Lower bounds from spin-reflection positivity for a ring of 11 sites in the attractive Hubbard model

The 11 sites have one orbital each, and the 11 bonds are 1–2–…–11 and 1–11. The Hamiltonian is H = −t Σ hᵢⱼ + U Σ nᵢ↑nᵢ↓, where hᵢⱼ = Σσ (c†ᵢσ cⱼσ + h.c.) hops along a bond. Here t = −1 and U = −6, so energies are in units of |t|.

E(N) is the lowest energy of this finite lattice model with N electrons. We certify E(10) and its even neighbours.

Bounds are rounded outwards (lower ones down, upper ones up), unless marked ≈. Differences and percentages come from the printed numbers, and errors marked < are rounded up.

Every multiplet of 10 electrons has a state with five of each spin. Its amplitudes form a 462×462 matrix W, indexed by the up and down occupations a and b. H acts as L(W) = TW + WT + D∘W, where T is the one-body operator for five spinless fermions, ∘ multiplies entries and D(a, b) = −6a·b. So D is minus a Gram matrix.

Replacing a Hermitian W by |W| can't raise that term and changes no other, so some lowest state has W₀ ⪰ 0 (Lieb). If W ≻ 0 and L(W) ⪰ eW, then E(10) tr(W₀W) = tr(W₀L(W)) ≥ e tr(W₀W). This matrix form of Barta's bound needs only 462×462 factorizations for 213,444 amplitudes. The one-electron levels are −1.9190 (twice), −1.3097 (twice), −0.2846 (twice), 0.8308 (twice), 1.6825 (twice) and 2. W = 1 has L(W) = 2T − 30, so the lowest five give e ≈ 2×(−6.7420) − 30 = −43.4840. The best determinant found gives −33.26824 and a converged Lanczos vector −34.60275. Errors below are measured from the latter, as shares of the correlation energy between the two, 1.33451.

The matrix exp(−βT) is a number-projected BCS state, and multiplying its entries by exp(−gD), a Gutzwiller factor, keeps it positive. With tr W² = 1 and δ = 10⁻⁷ added to the diagonal, the largest e and the Rayleigh quotient bracket E(10) (a dash is below −100):

β | g = 0 | g = 0.05 | g = 0.1 | g = 0.2 | g = 0.3
0.15 | [−38.6, −32.7] | [−39.7, −32.2] | [−40.5, −31.7] | [−41.8, −31.0] | [−42.5, −30.5]
0.3 | [−36.2, −33.78] | [−36.9, −33.4] | [−38.2, −32.9] | [−40.3, −31.8] | [−41.6, −31.1]
0.4 | [−48, −33.78] | [−35.61, −33.88] | [−37.0, −33.5] | [−39.4, −32.3] | [−41.1, −31.4]
0.7 | [–, −32.2] | [−52, −33.77] | [−36.1, −34.22] | [−37.5, −33.4] | [−39.7, −32.2]
1.5 | [–, −29.0] | [−85, −31.9] | [−48, −33.63] | [−38.2, −34.25] | [−38.7, −33.1]
3 | [–, −27.8] | [−99, −30.9] | [−61, −32.9] | [−46, −34.17] | [−42.8, −33.2]

The best lower bound here, at β = 0.4 and g = 0.05, errs by 75%, and the best upper bound, at β = 1.5 and g = 0.2, by 26%. Lanczos vectors grown from W = 1 needn't be positive, so δ is tuned for their lower bounds.

steps | least eigenvalue of W | δ | E(10) ≥ | error | E(10) ≤ | error
4 | −0.01 | 0.03 | −36.24 | 123% | −33.878 | 54%
8 | −0.009 | 0.03 | −37.00 | 180% | −34.467 | 10%
12 | −0.002 | 0.03 | −37.36 | 207% | −34.583 | 1.5%
16 | 3×10⁻⁴ | 0.003 | −35.64 | 78% | −34.6014 | 0.10%
24 | 4×10⁻⁵ | 10⁻⁴ | −34.690 | 6.5% | −34.60275 | <0.0008%

After 62 Lanczos steps, W's eigenvalues begin 0.416, 0.416, 0.248, 0.248 and 0.194. With δ = 10⁻⁹ it proves −34.60276 ≤ E(10) ≤ −34.60275, in 0.7 s. Other sectors go the same way.

N | size of W | free electrons | E(N) ≥ | E(N) ≤ | E(N) − E(N − 2)
4 | 55 | −7.6760 | −14.3659 | −14.3658 | –
6 | 165 | −10.2954 | −21.3832 | −21.3831 | [−7.0174, −7.0172]
8 | 330 | −12.9148 | −28.1677 | −28.1676 | [−6.7846, −6.7844]
10 | 462 | −13.4840 | −34.6028 | −34.6027 | [−6.4352, −6.4350]
12 | 462 | −14.0532 | −40.6077 | −40.6076 | [−6.0050, −6.0048]
14 | 330 | −12.3916 | −46.1644 | −46.1643 | [−5.5568, −5.5566]

So at N = 10 the next pair costs 0.4300 to 0.4304 more than the last, against 0.0000 for free electrons.